⁴⁶Ti in the f7/2–p3/2 shell model with pairing and quadrupole forces, spin 1

⁴⁶Ti is modelled as two protons and four neutrons outside an inert ⁴⁰Ca core, in the finite basis of the orbits 0f7/2 and 1p3/2 at ε = 0 and 2.1 MeV. They interact only through isovector pairing of time-reversed states, with G = 0.3 MeV (so that a J = 0 pair in one orbit gains (j + ½)G), and the force −0.06 MeV·(r₁r₂/b²)² P₂(cos θ₁₂) between distinct nucleons, for oscillator orbitals of length b. Bound E, the lowest of the 186 levels with spin I = 1.

After allowing for any numerical error, bounds are rounded outwards (lower ones down, upper ones up). Gaps come from the printed numbers, and each set of other percentages is rounded to sum to 100%, counting any unlisted rest.

Diagonal elements of the interaction V, in MeV:
f7/2–f7/2, J = 0…7: −1.49, −0.23, −0.14, −0.01, 0.10, 0.15, 0.10, −0.14
f7/2–p3/2, J = 2…5: −0.17, 0.03, 0.24, −0.30 (T = 0) and −0.18, 0.09, 0.06, 0.14 (T = 1)
p3/2–p3/2, J = 0…3: −0.84, −0.05, 0.15, −0.05
Between J = 0 pairs in f7/2, p3/2, V ≈ [−1.49, −1.15; −1.15, −0.84].

Average over all determinants of protons (f7/2)², neutrons (f7/2)⁴. Pair counts times means of the unrounded V, isospin 0 then 1, are 4.5·(−0.0321) + 10.5·(−0.0015) for f7/2–f7/2. With Σε = 0, this centroid, taken without regard to spin, is −0.16.

H is the sum over 15 pairs of V + (ε₁ + ε₂)/5, whose lowest eigenvalues, with their (J, T), are at least −2.119 (0, 1), −0.301 (1, 0), −0.210 (2, 1) and −0.136 (7, 0). So E ≥ 15·(−2.119) ≥ −31.79. By Yang's bound one pair state holds at most 6·20/(2·24) = 5/2 pairs, so filling the multiplets gives E ≥ (15/2)·(−2.119) + (15/2)·(−0.301) ≥ −18.15.

Minimizing ⟨H⟩ over two-body density matrices that obey necessary conditions gives a lower bound. Coupled to good angular momentum, the matrix has 30 entries, with ⟨I²⟩ = 2 (which fixes the spin only on average) and ⟨T²⟩ ≥ 2. D, Q and G require ⟨O†O⟩ ≥ 0 for O = aa, a†a† and a†a, and T1 and T2 require ⟨O†O + OO†⟩ ≥ 0 for a†a†a† and a†a†a, in blocks labelled by the rank and isospin of O. Where a row's optimum clearly violates a block not yet imposed, one is named. The last row gives up isospin averaging, to fix exactly Z = 2 valence protons.
conditions | blocks, largest size | E ≥ | gap | violated eigenvalue | time
D | 12, 3 | −19.53 | 1111% | G(1, 0): −0.83 | 20 ms
DQ | 24, 3 | −19.53 | 1111% | G(1, 0): −0.83 | 30 ms
DG | 28, 4 | −6.32 | 285% | T2(9/2, 1/2): −0.065 | 40 ms
DQG | 40, 4 | −6.32 | 285% | T2(9/2, 1/2): −0.065 | 50 ms
+T1 | 58, 12 | −6.32 | 285% | T2(9/2, 1/2): −0.065 | 0.1 s
+T2 | 79, 34 | −5.37 | 226% | – | 0.3 s
+sharp Z | 86, 68 | −5.09 | 208% | – | 2 s
From above, diagonalization (2,861 states, 0.6 s) gives −1.76. So −5.09 ≤ E ≤ −1.76 MeV, with the lower bound from the +sharp Z row, whose own certificate isn't printed. Gaps to that upper bound are shares of 1.60 MeV, the trial state's gain below the centroid.

In the trial state, the DQG certificate's squares make up its gap of 4.56 MeV (G 79%, D 21%). Of its 16 G blocks, these matter most. Listed, from unrounded values, are the lowest eigenvalue at the DQ optimum, the MeV lost if the block is dropped, its squares' value in the trial state, and the main transitions in its leading square.
block | eigenvalue | loss | value | transitions
(3, 0) | −0.83 | 0.93 | 0.85 | 73% p3/2→f7/2, 16% f7/2→p3/2, 10% f7/2→f7/2
(5, 0) | −0.60 | 0.82 | 1.62 | 75% p3/2→f7/2, 16% f7/2→p3/2, 9% f7/2→f7/2
(7, 0) | −0.40 | 0.52 | 0.81 | 100% f7/2→f7/2
(1, 0) | −0.83 | 0.12 | 0.06 | 54% p3/2→p3/2, 46% f7/2→f7/2
(2, 0) | −0.60 | 0.066 | 0.13 | 75% p3/2→f7/2, 24% f7/2→p3/2
(4, 0) | −0.60 | 0.023 | 0.12 | 81% p3/2→f7/2, 19% f7/2→p3/2

The orbits' occupations (uncertified), and the number of pairs in the fullest J = 0 isotriplet:
optimum | f7/2 | p3/2 | pairs
DQ | 4.34 | 1.66 | 9.52
DQG | 5.33 | 0.67 | 2.76
+T1 | 5.33 | 0.67 | 2.76
+T2 | 5.51 | 0.49 | 2.49
diagonalization | 5.75 | 0.25 | 0.72

The lowest level of each of these spins, with the same H, has these two lower bounds and upper bound:
I | DQG | +T2, proton number fixed exactly | E ≤
0 | −6.32 | −5.13 | −4.93
1 | −6.32 | −5.09 | −1.76
2 | −6.30 | −5.01 | −3.59
3 | −6.25 | −4.88 | −1.97
4 | −6.18 | −4.71 | −3.13
5 | −6.08 | −4.49 | −2.23
6 | −5.94 | −4.23 | −3.07
These figures can't order I = 1 or 2 against I = 0. Above the I = 0 level, I = 4 lies at 0.22 to 2.00, I = 6 lies at 0.70 to 2.06 and I = 5 lies at 0.44 to 2.90 MeV, and I = 3 lies above it too. A mixture of the I = 0 and 6 trial states has the same ⟨I²⟩ as I = 1 and an energy of at most −4.84, so no further positivity condition could lift that spin's bound above that energy.